Weighted clusters for a Kitaev–Heisenberg-type model on the star lattice, K = (−1, −1), J = 0.3

Spins 1/2 with Pauli matrices σ = (X, Y, Z) sit on the infinite star lattice (3.12²). Its 2D cell has six sites (A1 to A6), and A6(1,0) is A6 shifted by (1,0) cells. Each cell's nine bonds form two symmetry classes:
class 1, K₁ = −1: x-bonds A1–A2, A3–A4; y-bonds A1–A6, A4–A5; z-bonds A2–A6, A3–A5 (making triangles)
class 2, K₂ = −1: x-bond A5–A6(1,0); y-bond A2–A3; z-bond A1–A4(0,−1) (making dimers)
H = Σ K σᵞᵢσᵞⱼ + J Σ σᵢ·σⱼ counts each bond once, with J = 0.3. Here γ is the bond's own axis. Bound the ground-state energy per site, e.

Bounds are rounded outwards (lower ones down, upper ones up), and a tiny safety margin can shift even round values. Unless stated otherwise, gaps and percentages come from the printed numbers.

Let k₁, k₂ be the means of ⟨σᵞσᵞ⟩ over each class and c₁, c₂ those of ⟨σ·σ⟩ over each class. Then e = −k₁ − 0.5 k₂ + 0.3 c₁ + 0.15 c₂. A symmetry that permutes the bonds' axes permutes X, Y and Z with them, by a rotation that includes time reversal if the permutation is odd. One bond is diagonal in Bell states, with levels 0.1, 1.3, −0.7, −0.7. Term by term, e ≥ −(3/2) × 0.7 = −1.0500.

Any state bounds e from above. These repeat a unit along the given cell vectors, perhaps with commuting or disjoint gates on top, so that interval arithmetic can evaluate them on the infinite lattice.
optimized unit | repeated by | e ≤
twelve unentangled spins | (1,0) (1,−2) | −0.65 + 10⁻⁶
twelve spins with 18 commuting gates exp(−iθSᶻSᶻ), one a bond, in local axes | (1,0) (1,−2) | −0.6858
one 15-site and one 9-site cluster | (2,−4) (1,0) | −0.6785
one 15-site and one 9-site cluster joined by four 4-site and two 3-site gates | (2,−4) (1,0) | −0.6869

For Anderson's cluster bound, spread one cell's total couplings, −6 for k₁, −3 for k₂, 1.8 for c₁ and 0.9 for c₂, over the matching terms in a cluster, to make an operator W. Averaged over its symmetry copies, ⟨W⟩ = 6e in the ground state, so e ≥ λ/6 for its lowest eigenvalue λ. The weights can be tuned, and other terms added with weights that cancel over equivalent places, since neither changes that average. These are six of 38 clusters tried with tuned weights, each the best trade-off of bound and simplicity in its size range, except III, picked as a weaker contrast:
I, A1 with two of its three neighbours and two further sites: A1, A2, A6, A3, A5(−1,0)
II, a class-1 triangle with its three neighbours: A1, A2, A6, A3, A4(0,−1), A5(−1,0)
III, a class-2 bond with its four neighbours: A5, A6(1,0), A3, A4, A1(1,0), A2(1,0)
IV, A1 with its three neighbours and four further sites: A1, A4(0,−1), A2, A6, A3(0,−1), A5(0,−1), A3, A5(−1,0)
V, a class-2 bond with its four neighbours and four further sites: A5, A6(1,0), A3, A4, A1(1,0), A2(1,0), A2, A1(0,1), A3(1,0), A4(1,−1)
VI, a class-1 triangle with its three neighbours and six further sites: A1, A2, A6, A3, A4(0,−1), A5(−1,0), A4, A5, A3(−1,0), A3(0,−1), A4(−1,0), A5(0,−1)

The table has certified lower bounds on e, with the number of free weights in brackets. The gap is from a row's best bound to the best trial state's energy, relative to that energy's magnitude, 0.6869.
cluster | sites | bonds by class | equal weights | tuned weights | added pair terms | added four-site terms | gap | seconds
I | 5 | 3+2 | −0.7412 | −0.7079 (2) | −0.7025 (8) | −0.6999 (18) | 1.9% | 0.1
II | 6 | 3+3 | −0.6994 | none free | none free | none free | 1.8% | <0.1
III | 6 | 6+1 | −0.8002 | −0.7168 (2) | −0.7093 (4) | none free | 3.3% | 0.2
IV | 8 | 6+3 | −0.7152 | −0.6974 (8) | −0.6927 (28) | not run | 0.84% | 0.5
V | 10 | 6+5 | −0.7107 | −0.6937 (4) | −0.6907 (17) | not run | 0.55% | 0.9
VI | 12 | 12+3 | −0.7357 | −0.6937 (4) | −0.6901 (11) | not run | 0.47% | 6
On VI, tuned weights close 86% of the gap from −0.7357 and added pair terms 7.4%. The 5 sites of I beat the 6 of III by 0.0094.

Number the sites of V from 1 to 10. Each row's terms share its weight evenly.
for | terms | equal weight | mean in a ground state of that W | tuned weight
k₁ | 1–3, 1–4, 2–5, 2–6 | −4 | 0.596 | −4.599
k₁ | 3–4, 5–6 | −2 | 0.105 | −1.401
k₂ | 1–2 | −0.6 | 0.092 | −1.361
k₂ | 3–7, 4–8, 5–10, 6–9 | −2.4 | 0.677 | −1.639
c₁ | 1–3, 1–4, 2–5, 2–6 | 1.2 | 0.261 | 1.443
c₁ | 3–4, 5–6 | 0.6 | −0.774 | 0.357
c₂ | 1–2 | 0.18 | −0.717 | 0.428
c₂ | 3–7, 4–8, 5–10, 6–9 | 0.72 | 0.401 | 0.472
Equal weights let k₁ be 0.105 on 3–4 but 0.596 on the equivalent 1–3. Tuning gives these two terms the weights −0.70 and −1.1, and both means become 0.430 in a mixture of the tuned W's lowest states. With these rounded weights, interval Cholesky factorization proves W ≥ −4.1624, so e ≥ −0.6938. The table's −0.6937 comes from a separate certificate, with the weights tuned to seven decimals.

That optimum still tells apart operators that the lattice makes equivalent. Added terms equalize the sets (a), (b) and (c) in turn, each the best of up to four tried, using six of the 13 further free weights.
set | added terms | mean just before its turn | weight
(a) | Y₂Y₄, Y₁Y₅, Z₂Z₃, Z₁Z₆ | −0.297 | −0.365
(a) | Y₁Y₈, Y₂Y₁₀, Z₁Z₇, Z₂Z₉ | −0.207 | 0.249
(a) | X₅X₉, X₆X₁₀, X₄X₇, X₃X₈ | −0.300 | 0.116
(b) | X₂X₃, X₂X₄, X₁X₅, X₁X₆ | −0.328 | 0.196
(b) | Y₁Y₇, Y₂Y₉, Z₁Z₈, Z₂Z₁₀ | −0.349 | 0.141
(b) | Y₅Y₉, Y₄Y₇, Z₆Z₁₀, Z₃Z₈ | −0.364 | −0.337
(c) | X₂X₇, X₂X₈, X₁X₉, X₁X₁₀ | 0.278 | −0.102
(c) | Y₂Y₇, Y₁Y₉, Z₂Z₈, Z₁Z₁₀ | 0.320 | 0.066
(c) | Y₇Y₈, Y₉Y₁₀, Z₇Z₈, Z₉Z₁₀ | 0.344 | 0.036
The eight earlier weights are now −3.585, −2.415, −2.427, −0.573, 0.776, 1.024, 1.016, −0.116. With this rounding, W ≥ −4.1459, so e ≥ −0.6910, a gain of 0.0028. With unrounded weights, the three steps bring 55.3%, 27.5% and 17.2% of the gain. The table's −0.6907 comes from a separate certificate, with all 17 free weights tuned to seven decimals.

The best lower bound is the table's entry for VI with added pair terms, whose certificate isn't printed. So −0.6901 ≤ e ≤ −0.6869, which is 0.0369 to 0.0401 below the unentangled state's −0.65. Diagonalizing 12 sites with periods (1,0) (1,−2) gives an uncertified −0.6884.
uncertified mean | optimum of cluster VI | best trial state | difference × coefficient in e
k₁ | 0.4243 | 0.4228 | 0.0015
k₂ | 0.4777 | 0.4523 | 0.0127
c₁ | −0.0929 | −0.0993 | −0.0019
c₂ | 0.0060 | −0.0552 | −0.0092
The last column adds up to 0.0031, which differs from cluster VI's gap of 0.0032 owing to rounding.

Retuning cluster V, without added terms, at other values of J gives these bounds, beside its uncertified means:
J | e ≥ | k₁ | k₂ | c₁ | c₂
−0.3 | −1.1223 | 0.47 | 0.56 | 0.84 | 0.85
−0.1 | −0.8911 | 0.48 | 0.61 | 0.65 | 0.72
0.1 | −0.7337 | 0.48 | 0.60 | 0.28 | 0.47
0.5 | −0.7501 | 0.33 | 0.33 | −0.33 | −0.33
0.7 | −0.9070 | 0.24 | −0.53 | −0.44 | −1.79
1.1 | −1.5704 | −0.04 | −0.76 | −0.69 | −2.23
Used as a trial state at another J, the original ground state has energy e + (c₁ + 0.5 c₂)(J − 0.3), which can't be below that row's bound. Since e ≤ −0.6869, J = 0.5 gives c₁ + 0.5 c₂ ≥ (−0.7501 + 0.6869)/0.2 ≥ −0.316 and J = 0.1 gives c₁ + 0.5 c₂ ≤ (−0.7337 + 0.6869)/(−0.2) ≤ 0.234.